Entropy of a five-state model with exclusions up to second neighbours on the square lattice

Each site of the infinite square lattice is in one of the states a, b, c, d, e. Horizontal, vertical and diagonal neighbours must form one of the pairs aa, ab, ac, ad, be, ce, in either order. All allowed configurations have weight 1. Bound κ = lim Z^(1/N), where Z sums these weights on a rectangle of N sites with free boundaries. The entropy per site is ln κ.

Bounds are rounded outwards (lower ones down, upper ones up), and the gaps between them come from the printed numbers.

Let λₙ and μₙ be the growth factors of Z per row on an open strip and on a cylinder, with rows of n sites. Building Z column by column instead uses a matrix S that is symmetric, because the weights are mirror symmetric. Rayleigh's principle for S, with half of a strip as trial vector, gives κ^(n−m) ≥ λₙ/λₘ for odd m < n, and tr Sⁿ gives κⁿ ≤ μₙ for even n (Calkin–Wilf).

Each growth factor is the top eigenvalue of a transfer matrix T. Rows equivalent under spatial symmetry or exchanging b with c form one class, as do those joined by a slash, which continue alike. Entry (i, j) sums the weights of all rows of class j that can follow one of class i. Rows that are forbidden, or that nothing can follow, are left out.

Strip of 1, on a, b, d, e: T = [1 2 1 0; 1 0 0 1; 1 0 0 0; 0 2 0 0] has the characteristic factor x⁴ − x³ − 5x² + 2x + 2, so λ₁ ≈ 2.5374.
Strip of 2, on aa, ab, ad: T = [1 4 2; 1 0 0; 1 0 0], so λ₂ = 3. Closing it changes nothing, so μ₂ = λ₂.
Strip of 3, on aaa, aab/aad, aba/ada/bab/bac/bad/dad: T = [1 6 12; 1 3 0; 1 0 0] has the characteristic factor x³ − 4x² − 15x + 36, so λ₃ ≈ 5.5350.
Cylinder of 3, on aaa, aab, aad: T = [1 6 3; 1 0 0; 1 0 0] has the characteristic factor x² − x − 9, so μ₃ = (1 + √37)/2 ≈ 3.5414.
Strip of 4, on aaaa, aaab/aaad, aaba/aada, abab/abac/abad/adab/adad/baab/baac/baad/daad: T = [1 6 6 27; 1 3 3 0; 1 3 0 0; 1 0 0 0] maps (32, 11, 8, 4) to (254, 89, 65, 32), so 254/32 ≤ λ₄ ≤ 65/8. Numerically, λ₄ ≈ 8.0204.
Cylinder of 4, on aaaa, aaab/aaad, abab/abac/abad/adad: T = [1 12 18; 1 3 0; 1 0 0] has the characteristic factor x³ − 4x² − 27x + 54, so μ₄ ≈ 6.8022.

Each eigenvalue lies between a Rayleigh quotient and the largest ratio (Tv)ᵢ/vᵢ of a positive vector (Collatz–Wielandt), and what follows uses those enclosures unrounded, or the exact values. The table takes the best m, and gives the least gap so far in ln κ over the entropy, Δ ≈ 0.46 per site. The time at n = 5 includes finding μ₅.
n | m | κ ≥ | κ ≤ | gap/Δ | time
2 | 1 | 1.1822 | 1.7321 | 83% | <0.01 s
3 | 1 | 1.4769 | – | 35% | <0.01 s
4 | 1 | 1.4675 | 1.6150 | 19% | 0.01 s
5 | 3 | 1.5687 | – | 6.3% | 0.04 s
6 | 3 | 1.5528 | 1.5957 | 3.7% | 0.2 s
7 | 5 | 1.5787 | – | 2.3% | 0.2 s
8 | 5 | 1.5713 | 1.5910 | 1.7% | 8 s

Parity matters here: λ₃/λ₂ = 1.845 exceeds κ and μ₃^(1/3) = 1.524 is below κ. The trial vector may also weight the states a, b, c, d, e along each side of the strip: (3, 1, 1, 1, 0) lifts √(λ₃/λ₁) from 1.4769 to 1.5856, and (1, 0, 0, 1, 1) lifts √(λ₅/λ₃) from 1.5687 to 1.5887.

Altogether 1.5887 ≤ κ ≤ 1.5910, so 0.4629 ≤ ln κ ≤ 0.4644. With activities exp(∓0.2) for state a, μ₈ gives κ ≤ 1.3486 and κ ≤ 1.8791. By convexity, with κ ≥ 1.5887, its share ρ of the sites obeys 0.819 ≤ ρ ≤ 0.840.